Exactly solvable pieces for the mixed-spin (1, 3/2) Heisenberg model on a bond-depleted honeycomb lattice, J = (1, 1/2, 1, 1/2)

Spins 1 (A and C sites) and 3/2 (B sites) sit on an infinite honeycomb lattice with 1/12 of its bonds removed. Its 2D cell has eight sites (A1, A2, B1 to B4, C1, C2), and C1(0,1) is C1 shifted by (0,1) cells. Each cell's eleven bonds form four symmetry classes:
class 1, J₁ = 1: A1–A2 (making dimers)
class 2, J₂ = 1/2: B1–B2, B3–B4 (making dimers)
class 3, J₃ = 1: B1–C1(0,1), B2–C2, B3–C1, B4–C2 (making three-site paths)
class 4, J₄ = 1/2: A1–B1, A1–B3, A2–B2(−1,0), A2–B4(−1,1) (making three-site paths)
H = Σ J Sᵢ·Sⱼ counts each bond once, with ħ = 1. Bound the ground-state energy per site, e.

Decimal bounds are rounded outwards (lower ones down, upper ones up). Gaps and percentages come from the printed numbers.

Let cₖ be the mean of ⟨S·S⟩ over class k. The classes have 1/8, 1/4, 1/2 and 1/2 bonds per site, so e = (1/8)c₁ + (1/8)c₂ + (1/2)c₃ + (1/4)c₄. An operator inequality on a small piece, averaged over its symmetry copies, constrains c₁, c₂, c₃ and c₄ in any state. Minimizing e under such constraints gives a lower bound. A piece's sites are numbered as listed, and a sum of spins shares its letter with its quantum number.

Single bonds allow −2 ≤ c₁ ≤ 1 for spins 1 and 1, −15/4 ≤ c₂ ≤ 9/4 for spins 3/2 and 3/2 and −5/2 ≤ c₃, c₄ ≤ 3/2 for spins 1 and 3/2, so e ≥ −83/32, with the optimum c = (−2, −15/4, −5/2, −5/2).

Stars.
(a) On the two-arm star {B1, C1(0,1), B2}, K = S₂+S₃ and T = S₁+K give S₁·K = (1/2)T(T+1) − (1/2)K(K+1) − 15/8, with minimum −21/4 at (K, T) = (5/2, 1) (next −15/4 at (3/2, 0), then −13/4 at (5/2, 2)). Its bonds 1–3 (class 2) and 1–2 (class 3) give c₂ + c₃ ≥ −21/4, which the last optimum's −25/4 violates.
(b) On the two-arm star {C1, B3, B1(0,−1)}, K = S₂+S₃ and T = S₁+K give S₁·K = (1/2)T(T+1) − (1/2)K(K+1) − 1, with minimum −4 at (K, T) = (3, 2) (next −3 at (2, 1), then −2 at (1, 0)). Its two bonds of class 3 give 2c₃ ≥ −4, which the last optimum's −5 violates.
(c) On the three-arm star {A1, A2, B1, B3}, K = S₂+S₃+S₄ and T = S₁+K give S₁·K = (1/2)T(T+1) − (1/2)K(K+1) − 1, with minimum −5 at (K, T) = (4, 3) (next −4 at (3, 2), then −3 at (2, 1)). Its bonds 1–2 (class 1) and 1–3, 1–4 (class 4) give c₁ + 2c₄ ≥ −5, which the last optimum's −7 violates.
By (a), (b) and (c), e = (1/8)(c₂ + c₃) + (3/16)(2c₃) + (1/8)(c₁ + 2c₄) ≥ −21/32 − 3/4 − 5/8 = −65/32, now at c = (−2, −13/4, −2, −3/2).

Trial states give upper bounds.
Put A2, B1, B3 and C2 down and A1, B2, B4 and C1 up in every cell. Then 1 of 1, 2 of 2, 4 of 4 and 4 of 4 bonds are antiparallel, so c = (−1, −9/4, −3/2, −3/2) and e ≤ −49/32 = −1.53125.
On each antiparallel bond, with i up and j down, now apply exp(−2iθ SˣᵢSʸⱼ), and write s = sin θ, u = cos θ. These gates commute, and a partner of spin S shortens a site's mean spin by u^(2S). Summing 2S over a site's partners gives m = 8 (A1, A2), 7 (B1, B2, B3, B4) and 6 (C1, C2). With g = uᵐ⁻¹, a gated bond's ⟨S·S⟩ is multiplied by gᵢgⱼ + s(gᵢ + gⱼ):
  c₁ = −u¹⁴ − 2su⁷
  c₂ = −(9/4)u¹² − (9/2)su⁶
  c₃ = −(3/2)u¹¹ − (3/2)su⁵ − (3/2)su⁶
  c₄ = −(3/2)u¹³ − (3/2)su⁶ − (3/2)su⁷
At s = 0.15, c ≈ (−1.1298, −2.5933, −1.7462, −1.7117) and e ≤ −1.7664.
Or isolate the bond {A1, A2} and the two-arm stars {C1(0,1), B1, B3(0,1)} and {C2, B2, B4}, repeated in every cell. Rotation-averaged ground states make all other bonds vanish. On {C1(0,1), B1, B3(0,1)}, the levels are those of (b). So e ≤ (−2 − 2 × 4)/8 = −5/4 = −1.25.

Each row keeps the pieces above it, except in the last column. Gaps run from the exact fractions above to the −1.7664 of the gated state, relative to its magnitude.
pieces added | inequalities kept for these pieces (the strongest for each left side) | e ≥ | gap | e ≥ from these and single bonds
single bonds | 8 | −2.5938 | 47% | −2.5938
stars | 8 | −2.0313 | 15% | −2.0313
Of the inequalities kept in all rows together, five aren't printed above, as no bound in the table needs them.

So −2.0313 ≤ e ≤ −1.7664. The gated state leaves slack 0.9105 in (a), 0.5076 in (b) and 0.4468 in (c). Multiplied by 1/8, 3/16 and 1/8, that is 43%, 36% and 21% of the gap of 0.2649. With e ≤ −1.7664, the inequalities above force c₂ ≤ −1.131; −2.000 ≤ c₃ ≤ −1.345; c₄ ≤ −0.440.